Four protons and six neutrons in the 0f7/2 shell with J = 0 and J = 2 pairing: bounds on the lowest I = 1, T = 1 level

Four protons and six neutrons occupy one j = 7/2 orbit, a finite basis of 16 states, as in the simplest model of ⁵⁰Cr on a ⁴⁰Ca core. In MeV,
H = −n₀ − n₂,
where n_J counts the pairs of angular momentum J = 0, …, 7 (isospin 1 for even J, 0 for odd). Bound E, the lowest of the four levels with total spin I = 1 and isospin T = 1.

Bounds are rounded outwards (lower ones down, upper ones up). Gaps and percentages come from the printed numbers.

⟨H⟩ depends only on the mean n_J ≥ 0, so minimizing it under any conditions that every state obeys bounds E from below. There are 10·9/2 = 45 pairs, so E ≥ 45·(−1) = −45. Written as a sum over pairs, T² fixes Y = n₀ + n₂ + n₄ + n₆ at T(T + 1)/2 + 3·10·8/8 = 31. Likewise I² fixes X = 2 n₁ + 6 n₂ + 12 n₃ + 20 n₄ + 30 n₅ + 42 n₆ + 56 n₇ at I(I + 1) + 10·8·j(j + 1) = 2 + 1260 = 1262. These sum rules give −22.89, at n₂ = 206/9, n₆ = 73/9 and n₇ = 14.

The square of the rank-k multipole operator (k = 2, …, 7) can't be negative. Recoupled into pairs, it is G_k = 10 + 2 Σ R_k(J) n_J ≥ 0, with R_k(J) = −8(−1)^J{7/2 7/2 J; 7/2 7/2 k} (a 6j symbol). The isovector one (k ≥ 1) is G′_k = 30 + 2 (Σ_(J even) − 3 Σ_(J odd)) R_k(J) n_J ≥ 0. The six holes form pairs too. In a channel of w = 2J + 1 (singlet) or 3(2J + 1) (triplet) states, reordering the operators counts h_J = n_J + w(1 − 2·10/16) ≥ 0 of them, so n₀ ≥ 3/4, n₁ ≥ 3/4, n₂ ≥ 15/4, n₃ ≥ 7/4, n₄ ≥ 27/4, n₅ ≥ 11/4, n₆ ≥ 39/4 and n₇ ≥ 15/4. The SO(5) quasi-spin Casimir gives n₀ = [(10 − v)(12 − v)/4 + t(t + 1) − 2]/8 at seniority v and reduced isospin t. State counting allows (v, t) = (4, 1) and (6, 1), with n₀ = 3/2 and 3/4, so n₀ ≤ 3/2.

Of these 22 inequalities the minimum violates ten. Each step imposes the violated one that raises the bound most. Only the closest runners-up are named, and bounds come from the unrounded minima.
1. G′₁ = 30 − (126 n₀ − 354 n₁ + 102 n₂ − 234 n₃ + 46 n₄ − 18 n₅ − 42 n₆ + 294 n₇)/63 is −67.0 there. Imposing G′₁ ≥ 0 gives E ≥ −15.57, at n₁ ≈ 4.88, n₂ = 249/16, n₆ = 247/16 and n₇ ≈ 9.12. In its place, G₇ (which was −11) would give −17.10, n₄ ≥ 27/4 would give −18.77 and n₃ ≥ 7/4 would give −20.75.
2. Imposing n₄ ≥ 27/4 gives E ≥ −11.44, at n₁ ≈ 4.88, n₂ = 183/16, n₄ = 27/4, n₆ = 205/16 and n₇ ≈ 9.12. In its place, n₀ ≥ 3/4 would give −15.44, G₄ (which was −5.8) would give −15.50 and n₃ ≥ 7/4 would give no gain.
3. Imposing n₀ ≥ 3/4 gives E ≥ −11.32, at n₀ = 3/4, n₁ ≈ 4.88, n₂ = 169/16, n₄ = 27/4, n₆ = 207/16 and n₇ ≈ 9.12. In its place, n₃ ≥ 7/4 would give no gain.
4. Imposing n₃ ≥ 7/4 gains nothing, but moves the minimum to n₀ = 3/4, n₁ = 83/24, n₂ = 169/16, n₃ = 7/4, n₄ = 27/4, n₆ = 207/16 and n₇ = 211/24.
5. Imposing n₅ ≥ 11/4 gains nothing, but moves the minimum to n₀ = 3/4, n₁ ≈ 2.134, n₂ = 169/16, n₃ = 7/4, n₄ = 27/4, n₅ = 11/4, n₆ = 207/16 and n₇ ≈ 7.366.
Now all 22 hold. The linear program's multipliers give a certificate, in which no term after the first is negative in this sector. Using Σ n_J = 45,
H = −181/16 + (7/64) G′₁ + (11/18) h₄ + (1/6) h₀ − (7/24) (Y − 31) + (1/48) (X − 1262) ≥ −181/16.
Leaving out one group at a time, the linear program falls to −12.51 without the hole pairs and to −12.22 without the G′_k, and can spare seniority, the even-rank G_k or the odd-rank G_k.

Trial states in this sector bound E from above. One of greatest G₂, with n_J ≈ 1.42, 1.36, 7.36, 2.89, 9.12, 3.78, 13.10, 5.98, gives E ≤ −8.77. The best I = 1, T = 1 vector in 160 determinants (40 ms), with n_J ≈ 1.48, 1.27, 7.39, 2.85, 8.97, 4.00, 13.15, 5.88, gives E ≤ −8.87. The best vector's excess of 2.45 MeV over −11.32 comes from the certificate's terms (multiplier times value in the unrounded state), led by (11/18)·2.22 for h₄ (55%), (7/64)·8.75 for G′₁ (39%) and (1/6)·0.733 for h₀ (5%). The other 1% is rounding.

For O of the form a†a†a† (T1) or a†a†a (T2), the three-body terms of O†O + OO† ≥ 0 cancel, which leaves 37 matrix conditions on the n_J, of size ≤ 8. Another minimum of the linear program violates twelve, above all T2 at rank 7/2 and isospin 1/2. That one implies −60 n₀ + 195 n₁ − 56 n₂ + 141 n₃ − 10 n₄ + 13 n₅ + 29 n₆ − 57 n₇ ≥ 0, where step 5 has −50, and this cut alone gives −11.12. With all 37, a minimum (uncertified) has n_J ≈ 0.77, 1.42, 9.33, 2.52, 7.68, 3.85, 13.23, 6.22.
conditions | E ≥ | gap | time
sum rules | −22.89 | 629% | <1 ms
linear program | −11.32 | 110% | 2 ms
+ T1 | −11.32 | 110% | 20 ms
+ T2 | −10.10 | 55% | 40 ms
Gaps to the upper bound are shares of the 2.23 MeV of binding below −6.64, the mean energy of all T = 1 states. So −10.10 ≤ E ≤ −8.87 MeV, with the lower bound from the T2 row, whose own certificate isn't printed.

For 10 nucleons and I = 1, each isospin has its own value of Y, and so its own two lower bounds and upper bound:
T | levels | linear program | + T1, T2 | E ≤
0 | 7 | −11.03 | −10.29 | −9.79
1 | 4 | −11.32 | −10.10 | −8.87
2 | 3 | −11.49 | −9.69 | −8.37
The best trial state has T = 0, but these figures don't exclude T = 1 as the lowest.